Lower bounds from smaller clusters, for charges (−1, +1, +2, −2) of masses (3, 2, 1.5, 1)

Four point charges move in continuous three-dimensional space, with H = Σ pᵢ²/2mᵢ + Σᵢ<ⱼ qᵢqⱼ/rᵢⱼ and ħ = 1. Particles 1 to 4 have charges −1, +1, +2, −2 and masses 3, 2, 1.5, 1. E is the bottom of the spectrum, at zero total momentum. Labels such as 12 name groups of particles. Bound E by splitting H.

Bounds are rounded outwards (lower ones down, upper ones up), with each ν in the sums over pairs rounded down. Gaps, and percentages of them, come from the printed numbers.

If H is split into pieces, E is at least the sum of their ground energies. An attraction −g/r with kinetic energy νk²/2, where the momentum k is conjugate to the separation, has the ground energy −g²/(2ν). An isolated pair has ν = 1/mᵢ + 1/mⱼ:
attracting pairs | g | ν | energy alone
12 | 1 | 5/6 | −0.6
13 | 2 | 1 | −2
24 | 2 | 1.5 | −4/3
34 | 4 | 5/3 | −4.8

Drop the repulsions (14, 23) and divide each particle's kinetic energy equally among its attractions. Rounded down, the pairs get ν₁₂ = 5/12; ν₁₃ = 0.5; ν₂₄ = 0.75; ν₃₄ = 5/6, so E ≥ −½[1/(5/12) + 4/0.5 + 4/0.75 + 16/(5/6)] ≥ −17.467. Better, particle 1 gives 0.31 to 12 and 0.69 to 13; 2 gives 0.35 to 12 and 0.65 to 24; 3 gives 0.49 to 13 and 0.51 to 34; 4 gives 0.23 to 24 and 0.77 to 34. Then ν₁₂ = 0.2783; ν₁₃ = 0.5566; ν₂₄ = 0.555; ν₃₄ = 1.11, and E ≥ −½[1/0.2783 + 4/0.5566 + 4/0.555 + 16/1.11] ≥ −16.201.

At zero total momentum p₁ can be eliminated, and any combination Σcₙpₙ with cⱼ − cᵢ = 1 (and c₁ = 0) is conjugate to the separation of i and j. A semidefinite program picks
k₁₂ = p₂ + 0.339p₃ + 0.445p₄, ν₁₂ = 0.432
k₁₃ = 0.439p₂ + p₃ + 0.684p₄, ν₁₃ = 0.759
k₂₄ = −0.493p₂ + 0.167p₃ + 0.507p₄, ν₂₄ = 0.917
k₃₄ = 0.144p₂ − 0.334p₃ + 0.666p₄, ν₃₄ = 1.479
To three decimals, Σνk² is 0.832p₂² + 0.999p₃² + 1.332p₄² + 0.666p₂·p₃ + 0.666p₂·p₄ + 0.666p₃·p₄, and twice the kinetic energy is 0.833p₂² + p₃² + 1.333p₄² + 0.667p₂·p₃ + 0.667p₂·p₄ + 0.667p₃·p₄. Unrounded, the latter minus the former is positive semidefinite. So E ≥ −½[1/0.432 + 4/0.759 + 4/0.917 + 16/1.479] ≥ −11.383.

A triple can also keep part of a repulsion. Each takes a positive part of the kinetic form, which fixes its three ν (rounded here, with their shares of the isolated values; the rest of each is spent in triples that lack that pair). Its energy is at least inf (hφ)/φ for its Hamiltonian h and any φ > 0 (Barta). Here log φ is a polynomial of 255 terms in compactified distances, and Bernstein expansions verify the infimum. With optimized shares:
123: potential −0.61/r₁₂ − 0.22/r₁₃ + 0.24/r₂₃, with ν₁₂ = 0.4473 (54%), ν₁₃ = 0.1696 (17%), ν₂₃ = 0.0998 (8.6%). Its pair 12 alone would have −0.4159, and the triple is above −0.4214.
124: potential −0.39/r₁₂ − 0.2/r₂₄ + 0.16/r₁₄, with ν₁₂ = 0.3104 (37%), ν₂₄ = 0.2346 (16%), ν₁₄ = 0.0186 (1.4%). Its pair 12 alone would have −0.2450, and the triple is above −0.2755.
134: potential −1.78/r₁₃ − 2.16/r₃₄ + 1.84/r₁₄, with ν₁₃ = 0.7823 (78%), ν₃₄ = 0.8791 (53%), ν₁₄ = 0.3193 (24%). Its pair 34 alone would have −2.654, and the triple is above −2.7007.
234: potential −1.8/r₂₄ − 1.84/r₃₄ + 1.76/r₂₃, with ν₂₄ = 1.0231 (68%), ν₃₄ = 0.7862 (47%), ν₂₃ = 0.1581 (14%). Its pair 34 alone would have −2.153, and the triple is above −2.2185.
So E ≥ −0.4214 − 0.2755 − 2.7007 − 2.2185 ≥ −5.617.

From above, the separately calculated fragments 12 + 34 give E ≤ −5.400, which 200 correlated Gaussians don't improve. Relative to that energy:
pieces | E ≥ | gap | seconds
pairs, equal shares | −17.467 | 223% | –
pairs, tuned shares | −16.201 | 200% | –
pairs, mixed momenta | −11.383 | 111% | 0.04
triples | −5.617 | 4.0% | 130
Thus −5.617 ≤ E ≤ −5.400, from the row for triples. Triples close 96% of the gap that pairs leave.

The rest is uncertified. The triples' own trial energies add up to −5.579, so up to about 18% of their gap comes from bounding them, and the rest from the splitting. With the repulsions dropped, the best triples would give about −11.1. The last column is the loss, relative to |E|, of the best splitting without that triple and its copies.
triple | loss without it
123 | 0.61%
124 | under 0.5%
134 | 36%
234 | 29%